Barta bounds for the 5gφ level of CH⁶⁺ at R = 1.2

An electron in ℝ³ has H = −½Δ − 6/r_A − 1/r_B in atomic units, with A and B fixed 1.2 apart. With ξ = (r_A+r_B)/1.2 and η = (r_B−r_A)/1.2, 5gφ is ρ³e^(3iφ)f(ξ)g(η), in cylindrical ρ and φ, where f has no node and g has one node. We enclose its energy E without any integral.

Bounds are rounded outwards (lower ones down, upper ones up). Gaps come from the printed bounds.

For E = −(25/18)p², 2r_Ar_B(H−E) acts on fg as the sum of
X = −(ξ²−1)∂² − 8ξ∂ + p²(ξ²−1) − 8.4ξ and Y = −(1−η²)∂² + 8η∂ + p²(1−η²) − 6η.
X's lowest eigenvalue α and Y's second β grow with p and cancel at 5gφ, so α + β ≥ 0 at some p proves E ≥ −(25/18)p². Barta's inequality, applied between the nodes, keeps them within the ranges of Xf/f and Yg/g for trial functions with the right numbers of nodes. These ratios have poles unless Xf and Yg vanish at the nodes.

From below, take p = 0.839, t = (ξ−1)/(ξ+1) in [0,1), and f = (ξ+1)^(1.006) e^(−0.839ξ)h(t). Then Xf/f has the term (1.678×5.006 − 8.4)ξ ≥ 0.000068, and the rest is −5.7121 − 4.0300t − [t(1−t)²h″ + (4 − 3.344t − 4.012t²)h′]/h. Put h = exp(∫v dt) with v = 0.454. That makes the rest
−7.5281 − 2.7180t + 2.2337t² − 0.2061t³,
whose turning and end values are −7.5281 at t = 0, −8.4084 at 0.67 and −8.2185 at 1. Adding the ξ term's 0.000068, α ≥ −8.409.
Put g = (η−0.148)exp(∫v dη) with v = ℓ + (η−0.148)(0.031 − 0.003η), where ℓ ≈ 0.6053 has the least degree that makes Yg vanish at 0.148. Then Yg/g = 0.7039 − 6η − 0.7039η² − (1−η²)(0.3922 + 0.0318η − 0.0026η² − 0.0002η³ + (9×10⁻⁶)η⁴) + 8η(0.6007 + 0.0314η − 0.003η²) − (−8.1172 − 1.2165η − 0.062η² + 0.006η³), the last bracket coming from differentiating the factor (η−0.148). That is
8.4288 − 0.0099η + 0.0045η² + 0.0020η³ − 0.0026η⁴ − 0.0002η⁵ + (9×10⁻⁶)η⁶,
which runs from 8.4388 at η = −1 to 8.4226 at 1. So β ≥ 8.422, α + β ≥ 0.013, and E ≥ −(25/18)(0.839)² ≥ −0.9777. Here and below, coefficients are shown rounded, but each step and value uses the exact ones.

From above, take p = 0.825, and f = (ξ+1)^(1.09) e^(−0.825ξ)h(t). Then Xf/f has the term (1.65×5.09 − 8.4)ξ ≤ −0.0015, and the rest is −6.159 − 4.458t − [t(1−t)²h″ + (4 − 3.12t − 4.18t²)h′]/h. Put h = exp(∫v dt) with v = 0.6. That makes the rest
−8.559 − 2.946t + 3.228t² − 0.36t³,
whose turning and end values are −8.559 at t = 0, −9.270 at 0.50 and −8.637 at 1. Adding the ξ term's −0.0015, α ≤ −8.56.
Put g = (η−0.15)exp(∫v dη) with v ≈ 0.614, which makes Yg vanish at 0.15. Then Yg/g = 0.681 − 6η − 0.681η² − (1−η²)(0.377) + 8η(0.614) − (−8.184 − 1.228η)
= 8.488 + 0.138η − 0.304η²,
whose turning and end values are 8.046 at η = −1, 8.504 at 0.23 and 8.322 at 1. So β ≤ 8.51, α + β ≤ −0.05, and E ≤ −(25/18)(0.825)² ≤ −0.945.

At p = 0.839, α's floor −8.409 becomes −9.75 without the coefficient 0.454. At p = 0.839, β's floor 8.422 becomes 6.23 with the node 0.148 at 0.098, 6.40 with the node 0.148 at 0.198, 8.15 without the coefficient 0.031 and 8.411 without the coefficient −0.003. Without (ξ+1)^(1.006), Xf/f would fall like −1.688ξ and give no bound.

Tuning p, the nodes and the polynomials in the two exponents, of the listed degrees in t and η, gives these bounds on E. It starts from a fit to the finite-difference results below. The slack is how far the floors lie under α and β at the true p.
degrees | lower | upper | gap/(−E) | slack under α, β | time
0, 1 | −1.05 | −0.80 | 26% | 1, 0.3 | 30 ms
0, 2 | −1.03 | −0.80 | 24% | 1, 0.009 | 40 ms
1, 3 | −0.977 | −0.953 | 2.5% | 0.02, 0.0004 | 50 ms
1, 4 | −0.977 | −0.953 | 2.5% | 0.02, 1×10⁻⁶ | 60 ms
2, 5 | −0.97623 | −0.97585 | 0.039% | 0.002, <10⁻⁶ | 60 ms
3, 7 | −0.976128 | −0.976084 | 0.0045% | 7×10⁻⁵, <10⁻⁶ | 0.1 s
4, 9 | −0.9761252 | −0.9761235 | 0.00017% | 1×10⁻⁵, <10⁻⁶ | 0.1 s

Finite differences, uncertified, give E ≈ −0.976125 and α = −β ≈ −8.429, with g vanishing at η ≈ 0.148.